Bosons with frustrated hopping on the triangular bilayer at filling 1/2

Each site of the infinite triangular bilayer (one layer directly above the other) holds any number of bosons, n = b†b. A site has 6 in-plane bonds and 1 interlayer bond.
H = Σ_in-plane K_ij + 2 Σ_interlayer K_ij + Σ u_i, with K_ij = b_i†b_j + h.c. and u = 4n(n − 1).
Bound e, the lowest energy per site at mean density ⟨n⟩ = 1/2.

Bounds and percentage ranges are rounded outwards (lower ends down, upper ends up). Gaps and other percentages come from the printed numbers.

Anderson's bound writes H as a sum of overlapping cluster Hamiltonians h, each at least its lowest level. A chemical potential handles the density: replacing u by v = u + 4.5n shifts e by 2.25. Each h conserves N = Σ n, so small N can be diagonalized (levels at or near the minimum are rounded down, to certified floors). For the tail of large N, h is bounded by a sum of one-site floors, since ±K_ij ≤ n_i + n_j.
An in-plane bond has h = K₁₂ + (1/8)(v₁ + v₂). On |0, 2⟩, |1, 1⟩, |2, 0⟩ it is [17/8, √2, 0; √2, 9/8, √2; 0, √2, 17/8]. For N = 0…2 the lowest levels are 0, −0.4376, −0.4366. For whole n the floor is 0.5n² − 0.9375n ≥ 0.6n − 1.075 on each end, so h ≥ 0.6N − 2.15, which is at least −0.35 from N = 3 on.
An interlayer bond has 2 times the h of an in-plane bond.
So e ≥ −2.25 + 3 × (−0.4376) + 1/2 × (−0.8752) ≥ −4.001.

Trial states bound e from above. The best Gutzwiller product of one-site states that was found has probabilities P(0), P(1), … ≈ 0.545, 0.412, 0.042, 0.001, <0.001, … with |⟨b⟩| = 0.67; its phases are optimized over a 6-site cell. From its unrounded amplitudes, on-site energy 0.3692 and hopping −2.2649 give e ≤ −1.895. Products of clusters of 2 sites, holding all the interlayer bonds, give −1.923. Those of 4 sites, holding 1/6 of the in-plane bonds and all the interlayer bonds, give −1.927.

In the table, a cluster's bonds first have equal weights within a class, each with its share of its ends. Then each u, n and bond gets its own weight. The chemical potential is optimized for every entry. Sectors up to the listed N (lower for a row's smaller clusters) are certified one by one. Gaps from the reweighted bounds to −1.927 are relative to T = 2.26, the size of the hopping energy in the cluster product.
clusters | sites | N ≤ | states in the largest sector | e ≥ (equal) | e ≥ (reweighted) | gap | seconds
bonds | 2, 2 | 24 | 25 | −4.001 | −4.001 | 92% | 0.4
pairs of adjacent bonds of one class + interlayer bonds | 3, 2 | 5 | 21 | −3.741 | −3.679 | 78% | 0.1
triangles + interlayer bonds | 3, 2 | 6 | 28 | −2.562 | −2.242 | 14% | 0.2
two triangles on one bond + interlayer bonds | 4, 2 | 8 | 165 | −2.795 | −2.233 | 14% | 0.5

Once averaged over the lattice's symmetries, a state has the same ⟨n⟩, ⟨u⟩ and ⟨K⟩ throughout each class, and reweighting exploits that. The optimum of the equally weighted two triangles on one bond + interlayer bonds has these uncertified averages:
part | averages | its best share of the class's u or K
α: 2 sites of degree 2 | ⟨n⟩ = 0.47, ⟨u⟩ = 0.16 | 0.29
β: 2 sites of degree 3 | ⟨n⟩ = 0.24, ⟨u⟩ = 0.02 | 0.71
4 in-plane bonds α–β | ⟨K⟩ = −0.65 | 0.67
1 in-plane bond β–β | ⟨K⟩ = 0.44 | 0.33
γ: 2 sites of degree 1 | ⟨n⟩ = 1.00, ⟨u⟩ = 1.51 | <0.01
1 interlayer bond γ–γ | ⟨K⟩ = −1.94 | 1.00
After reweighting, ⟨u⟩ = 0.0000002 to 0.13 on sites, ⟨K⟩ = −0.46 on in-plane bonds and ⟨K⟩ = −1.00 on interlayer bonds. Leaving the weights of n, of u or of the bonds unoptimized gives −2.381, −2.284 or −2.576. With all weights free, also making equivalent sites agree on every P(n) up to n = 4 adds nothing visible. Thus −2.233 ≤ e ≤ −1.927, and the Gutzwiller bound is too high by 1.4% to 15% of T.

With the hopping scaled by s, using reweighted two triangles on one bond + interlayer bonds:
s | e ≥ | Gutzwiller e ≤ | its largest |⟨b⟩|
1/4 | −0.521 | −0.363 | 0.58
1/2 | −1.073 | −0.821 | 0.63
3/4 | −1.646 | −1.341 | 0.66
5/4 | −2.828 | −2.470 | 0.68
3/2 | −3.430 | −3.057 | 0.69
2 | −4.647 | −4.252 | 0.69
As e is concave in s, the true hopping energy at s = 1 is at least (−4.647 + 1.927)/1 = −2.72 and at most (−1.927 + 0.521)/0.75 < −1.874.